Spin conditions in density-matrix bounds: HAlC, (6e, 7o)

The model geometry, chosen for the triplet, is linear, with these bond lengths in Å: Al–C 1.92; Al–H 1.60. H is the Coulomb Hamiltonian of 6 electrons in the 7 natural orbitals of a CASSCF/cc-pVDZ solution, averaged equally over ³A₂ and ¹A₁, with 7 inner orbitals (5 a₁, 1 b₁, 1 b₂) kept full. This finite model is defined by its integrals in double precision, and its lower bounds say nothing about the continuum.

Orbitals (C2v labels; main atomic weights):
1 (a₁): σ(Al–C); C 2s 70%, Al 3p 18%
2 (a₁): σ(Al–C); C 2p 58%, Al 3s 18%
3 (b₂): π(Al–C); C 2p 67%, Al 3p 31%
4 (b₁): π(Al–C); C 2p 71%, Al 3p 27%
5 (a₁): σ*(Al–C); Al 3s 40%, C 2p 37%
6 (b₂): π*(Al–C); Al 3p 59%, C 2p 33%
7 (b₁): π*(Al–C); Al 3p 58%, C 2p 28%, non-valence 14%

The determinant Φ with occupations |2211000⟩ and unpaired spins up lies at −280.1648 hartree. E is H's lowest triplet eigenvalue, in millihartree (mEh) from there, and −E will be called the correlation energy. How much does each way of imposing the spin tighten the lower bound, and can the bounds order the triplet and the singlet of this H?

Energy bounds are rounded outwards (lower ones down, upper ones up). The gaps and percentages that follow come from the printed numbers.

⟨H⟩ is linear in the one- and two-electron density matrices (the moments), so its minimum under conditions that every state obeys is a lower bound, here certified in interval arithmetic. The minimizing moments are called the optimum. With annihilators a, occupations n = a†a and their total N, ⟨B†B⟩ ≥ 0 for any linear combination B of monomials aa (D), a†a† (Q) or a†a (G). For aaa (T1) or a†aa (T2), the three-electron terms cancel in ⟨B†B + BB†⟩ ≥ 0. T2′ is ⟨B†B + CC†⟩ ≥ 0, where C is of type a†aa and B adds single annihilators to it.

Full CI (148 ³A₂ functions) gives a state Ψ with the leading weights |2211000⟩ 0.926, |2101110⟩ 0.015, |2110101⟩ 0.013, |2011200⟩ 0.010, |2200011⟩ 0.0074, |1112001⟩ 0.0055 and occupations 1.974, 1.922, 0.981, 0.984, 0.060, 0.040, 0.039. Ψ proves E ≤ −70.916 and is numerically exact, so a lower bound's gap to that is its own slack. The lowest singlet (¹A₁, led by |2220000⟩ 0.710, |2202000⟩ 0.198) is at most −41.498, the lowest quintet (⁵B₁, led by |2111010⟩ 0.929, |2110011⟩ 0.013) is at most 91.8 and the lowest septet (⁷B₁, led by |1111110⟩ 0.943, |1110111⟩ 0.057) is at most 455.1.

With only ⟨X(N − 6)⟩ = 0, for X = 1 or a†a, every spin is admitted. ⟨X(S_z − 1)⟩ = 0 admits every S ≥ 1. ⟨S²⟩ = 2 on spin-averaged moments admits mixtures, such as 2/3 singlet and 1/3 quintet (2/3×0 + 1/3×6 = 2). Those trial states give 2/3×(−41.498) + 1/3×91.8 ≈ 2.9, which is above E, so this mixture does no harm. One can also fix ⟨S²⟩ together with any S_z of the triplet. In the top component, S_z = 1, which is Ψ's and has 4 ↑ and 2 ↓ electrons, ⟨S₋S₊⟩ = 2 − 1×2 = 0, so ⟨XS₊⟩ = 0 as well.

Lower bounds on E, with gaps over the correlation energy (– was not run):
imposed | moments | DQG | DQG+T1 | DQG+T1+T2′ | seconds | ⟨S²⟩ at DQG
no spin | 209 | −105.9 (49%) | −92.0 (30%) | −73.84 (4.1%) | 0.07/0.1/0.5 | 2.14
S², averaged | 209 | −105.3 (48%) | −90.90 (28%) | −73.16 (3.2%) | 0.05/0.09/0.6 | 2.00
S_z = 1 alone | 503 | −83.12 (17%) | −75.79 (6.9%) | – | 0.2/0.4 | 2.12
S², S_z = 0 | 503 | −104.7 (48%) | −89.28 (26%) | – | 0.2/0.4 | 2.00
S², S_z = 1, S₊ | 503 | −81.71 (15%) | −75.57 (6.6%) | −71.469 (0.78%) | 0.2/0.5/3.1 | 2.00

The top component closes 69% of the averaged DQG gap.

With S_z = 1 alone, the DQG optimum breaks ⟨XS₊⟩ = 0 for X = a†₄↓a₄↑.
term of XS₊ | Ψ | that optimum
a†₁↑a†₄↓a₄↑a₁↓ | 0.000 | 0.003
a†₂↑a†₄↓a₄↑a₂↓ | −0.001 | 0.003
a†₃↑a†₄↓a₄↑a₃↓ | 0.000 | 0.012
n₄↓ − n₄↑n₄↓ | 0.000 | 0.019
a†₄↓a†₅↑a₅↓a₄↑ | 0.001 | 0.007
a†₄↓a†₆↑a₆↓a₄↑ | 0.000 | −0.002
a†₄↓a†₇↑a₇↓a₄↑ | 0.000 | 0.000
sum | 0.000 | 0.042

Even in the top component, the DQG optimum violates T1, for example on orbitals 1 [σ(Al–C)], 3, 4 [π(Al–C)] and 6, 7 [π*(Al–C)]. Take B₁ = a₄↑a₃↑a₁↓ and B₂ = a₇↑a₆↑a₁↓ (braces are anticommutators).
rounded mean of | Ψ | DQG
{B₁†, B₁} = n₁↓n₃↑n₄↑ + (1−n₁↓)(1−n₃↑)(1−n₄↑) = 1 − n₁↓ − n₃↑ − n₄↑ + n₁↓n₃↑ + n₁↓n₄↑ + n₃↑n₄↑ | 0.946 | 0.942
{B₂†, B₂} = n₁↓n₆↑n₇↑ + (1−n₁↓)(1−n₆↑)(1−n₇↑) | 0.013 | −0.001
{B₁†, B₂} = [n₁↓ + (1−n₁↓)]a†₃↑a†₄↑a₇↑a₆↑ = a†₃↑a†₄↑a₇↑a₆↑ | 0.086 | 0.098
The last column's −0.001 for B₂ is already impossible, and the cross term makes it worse. For B = B₁ − 6B₂, ⟨B†B + BB†⟩ = 0.942 − 36×0.001 − 12×0.098 = −0.270, against 0.382 in Ψ. Alone, this 2×2 block gives E ≥ −81.52, closing 1.8% of the gap.

There too, the DQG optimum violates T2, for example on orbitals 1, 2 [σ(Al–C)], 3 [π(Al–C)], 5 [σ*(Al–C)] and 6 [π*(Al–C)]. Take B₁ = a†₅↑a₃↑a₁↓ and B₂ = a†₂↑a₆↑a₁↓.
rounded mean of | Ψ | DQG
{B₁†, B₁} = n₁↓n₃↑(1−n₅↑) + (1−n₁↓)(1−n₃↑)n₅↑ = n₅↑ + n₁↓n₃↑ − n₁↓n₅↑ − n₃↑n₅↑ | 0.943 | 0.948
{B₂†, B₂} = n₁↓(1−n₂↑)n₆↑ + (1−n₁↓)n₂↑(1−n₆↑) | 0.014 | 0.001
{B₁†, B₂} = −[n₁↓ + (1−n₁↓)]a†₂↑a†₃↑a₆↑a₅↑ = −a†₂↑a†₃↑a₆↑a₅↑ | 0.071 | 0.079
In the last column the cross term's size exceeds the Cauchy–Schwarz limit √(0.948×0.001) = 0.031. For B = B₁ − 8B₂, ⟨B†B + BB†⟩ = 0.948 + 64×0.001 − 16×0.079 = −0.252, against 0.703 in Ψ. Alone, this 2×2 block gives E ≥ −81.67, closing 0.4% of the gap.

With averaged moments, the DQG optimum violates T1, for example on orbitals 3 [π(Al–C)] and 6 [π*(Al–C)]. For B = a₆↑a₃↓a₃↑, {B†, B} = n₃↑n₃↓n₆↑ + (1−n₃↑)(1−n₃↓)(1−n₆↑) = 1 − n₃↑ − n₃↓ − n₆↑ + n₃↑n₃↓ + n₃↑n₆↑ + n₃↓n₆↑ has the mean 0.016 in the averaged Ψ, but −0.014 in that optimum.

The singlet is bounded with averaged moments and ⟨S²⟩ = 0. With the top component's bounds and the two trial energies, that encloses its height above the triplet.
conditions | singlet ≥ | at least | at most
DQG | −71.5 | −71.5 − (−70.916) = −0.584 | −41.498 − (−81.71) = 40.212
DQG+T1 | −60.04 | −60.04 − (−70.916) = 10.876 | −41.498 − (−75.57) = 34.072
DQG+T1+T2′ | −44.02 | −44.02 − (−70.916) = 26.896 | −41.498 − (−71.469) = 29.971
DQG+T1 proves that the triplet is the lower of the two in these orbitals, and the last rung pins the splitting to a width of 3.075, or 10% of the trial energies' difference.